Temple and Schur bounds for Fe₂Mo as a sulfide-bridged triangle

Site 1 is Mo³⁺ (s = 3/2); site 2 is Fe²⁺ (s = 2); site 3 is Fe³⁺ (s = 5/2). H = Σ J Sᵢ·Sⱼ over 3 bonds (model values, cm⁻¹):
J = 250 on 2–3
J = 150 on 1–3
J = 70 on 1–2
Bound E(S), the lowest energy of total spin S, and find the ground state's spin.

Bounds are rounded outwards (lower ones down, upper ones up), and the squared elements w and the terms of Schur's sum are rounded up. Errors and differences come from the printed numbers.

With S(…) summing spins, H is H₀ = 250 S₂·S₃ + 150 S₁·S(2,3) plus V = −80 S₁·S₂. If S(2,3) has spin a, H₀ has Kambe's levels ε = 50 a(a+1) + 75 S(S+1) − 2125. Also −80 S₁·S₂ ≥ −80×(3/2)×2 = −240.

By Weyl, a sector's nth level is at least its nth ε − 240; ρ is this bound for n = 2. Its first Kambe state has ⟨H⟩ = η ≥ E, where each bond of V adds J × projection factors × the dot product of the groups it joins. V's squared elements w to other states follow from 6j symbols, and only nonzero ones are listed. Temple gives E ≥ η − Σw/(ρ − η) if η < ρ. The Schur complement gives E ≥ L if L < ρ and Σ w/(ε − 240 − L) ≤ η − L.

S = 1, 3 multiplets: a = 1/2 at ε = −1937.5, 3/2 at −1787.5, 5/2 at −1537.5.
  η = −1937.5 − 80×(−4/3)×(−5/4) = −12425/6, between −2070.84 and −2070.83, and ρ = −2027.5.
  To a = 3/2 at −1787.5: w = 80²×35/9 < 24889
  Temple: E ≥ −2070.84 − 24889/43.33 ≥ −2645.3, worse than Weyl's −2177.5.
  Schur: L = −2208.5 works, as 24889/181 ≤ 137.51 ≤ 137.66. Weyl's −2177.5 is better.

S = 0, 1 multiplet: a = 3/2 at ε = −1937.5.
  η = −1937.5 − 80×(2/15)×(−15/4) = −1897.5, which is E.

Diagonalization certifies −2139.45 ≤ E(1) ≤ −2139.44. Errors from that upper end, relative to η − E ≈ −2070.83 + 2139.44 = 68.61, with Schur and Ritz keeping the lowest Kambe states exactly:
  Weyl: ≥ −2177.5 (55%)
  Temple: ≥ −2645.3 (737%)
  1 state: ≥ −2208.5 (101%), ≤ −2070.83 (100%)
  2 states: ≥ −2142.7 (4.8%), ≤ −2136.6 (4.1%)
Second-order perturbation theory, −2070.83 − 24889/150 ≈ −2236.8, is too low by 142% of η − E.

For other spins Weyl gives E(2) ≥ −1877.5 from a = 1/2, E(3) ≥ −1277.5 from a = 3/2, E(4) ≥ −427.5 from a = 5/2, and no less for the rest. So S = 1 is lowest, by between −1897.5 + 2139.44 = 241.94 and −1897.5 + 2139.45 = 241.95 cm⁻¹.